Contact wells on a ring

(a) A particle on a ring of length 5 has H = −d²/dx² − Σgᵢδ(x − xᵢ) (ħ²/2m = 1), with g = (−3, 2, 3/2, 3/2) at the points 0, 1, 2, 4. Enclose the lowest energy E₀.
(b) As in (a), with g = (−3, 2, 3/2, 3).

Bounds are rounded outwards (lower ones down, upper ones up). Gaps and percentages come from the rounded numbers as printed.

(a) At fixed values v on the wells, the least ∫(ψ′² + κ²ψ²) is κv·Mv. A stretch of length L adds coth κL to M's diagonal at both ends and −1/sinh κL between them. So E₀ ≥ −κ² exactly when κM − diag g ≥ 0, and as no off-diagonal entry is positive it is enough that κ(Mv)ᵢ ≥ gᵢvᵢ for one positive v. Rational e^κ makes M rational.

κ = ln 5 gives (coth, 1/sinh) = (13/12, 5/12) for L = 1 and (313/312, 25/312) for L = 2. With v = (1, 1, 1, 1),
  (4/3) ln 5 ≥ −3, as (Mv)₁ = 13/6 − 5/12 − 5/12 = 4/3
  (4/3) ln 5 ≥ 2, as (Mv)₂ = −5/12 + 13/6 − 5/12 = 4/3
  (62/39) ln 5 ≥ 3/2, as (Mv)₃ = −5/12 + 217/104 − 25/312 = 62/39
  (62/39) ln 5 ≥ 3/2, as (Mv)₄ = −5/12 − 25/312 + 217/104 = 62/39
so E₀ ≥ −ln²5 > −2.591.

κ = ln(10/3) gives (coth, 1/sinh) = (109/91, 60/91) for L = 1 and (10081/9919, 1800/9919) for L = 2. With v = (2, 9, 7, 3),
  −(284/91) ln(10/3) ≥ −6, as (Mv)₁ = 436/91 − 540/91 − 180/91 = −284/91
  (1422/91) ln(10/3) ≥ 18, as (Mv)₂ = −120/91 + 1962/91 − 60/13 = 1422/91
  (12782/1417) ln(10/3) ≥ 21/2, as (Mv)₃ = −540/91 + 21962/1417 − 5400/9919 = 12782/1417
  (40206/9919) ln(10/3) ≥ 9/2, as (Mv)₄ = −120/91 − 1800/1417 + 65886/9919 = 40206/9919
so E₀ ≥ −ln²(10/3) > −1.450.

κ = ln 3 gives (coth, 1/sinh) = (5/4, 3/4) for L = 1 and (41/40, 9/40) for L = 2. Then v = (1, 3, 2, 1) has Mv = (−1/2, 21/4, 83/40, 43/40), and κv·Mv = (−1/2 + 63/4 + 83/20 + 43/40) ln 3 < −3 + 18 + 6 + 3/2 = Σgv². So E₀ ≤ −ln²3 < −1.206.

So −1.450 ≤ E₀ ≤ −1.206, a gap of 18% of |E₀|. Numerically (uncertified) E₀ ≈ −1.3204. On the same scale the lower bounds −2.591 and −1.450 miss it by 96% and 9.8%, and the upper by 8.7%.

(b) κ = ln 7 gives (coth, 1/sinh) = (25/24, 7/24) for L = 1 and (1201/1200, 49/1200) for L = 2. With v = (1, 1, 1, 1),
  (3/2) ln 7 ≥ −3, as (Mv)₁ = 25/12 − 7/24 − 7/24 = 3/2
  (3/2) ln 7 ≥ 2, as (Mv)₂ = −7/24 + 25/12 − 7/24 = 3/2
  (171/100) ln 7 ≥ 3/2, as (Mv)₃ = −7/24 + 817/400 − 49/1200 = 171/100
  (171/100) ln 7 ≥ 3, as (Mv)₄ = −7/24 − 49/1200 + 817/400 = 171/100
so E₀ ≥ −ln²7 > −3.79.

κ = ln(9/2) gives (coth, 1/sinh) = (85/77, 36/77) for L = 1 and (6577/6545, 648/6545) for L = 2. With v = (2, 3, 3, 13),
  −(236/77) ln(9/2) ≥ −6, as (Mv)₁ = 340/77 − 108/77 − 468/77 = −236/77
  (30/7) ln(9/2) ≥ 6, as (Mv)₂ = −72/77 + 510/77 − 108/77 = 30/7
  (23802/6545) ln(9/2) ≥ 9/2, as (Mv)₃ = −108/77 + 41406/6545 − 8424/6545 = 23802/6545
  (171362/6545) ln(9/2) ≥ 39, as (Mv)₄ = −72/77 − 1944/6545 + 179426/6545 = 171362/6545
so E₀ ≥ −ln²(9/2) > −2.27.

κ = ln 4 gives (coth, 1/sinh) = (17/15, 8/15) for L = 1 and (257/255, 32/255) for L = 2. Then v = (0, 0, 0, 1) has Mv = (−8/15, 0, −32/255, 182/85), and κv·Mv = (182/85) ln 4 < 3 = Σgv². So E₀ ≤ −ln²4 < −1.92.

So −2.27 ≤ E₀ ≤ −1.92, a gap of 16% of |E₀|. Numerically (uncertified) E₀ ≈ −2.175. On the same scale the lower bounds −3.79 and −2.27 miss it by 74% and 4.4%, and the upper by 12%.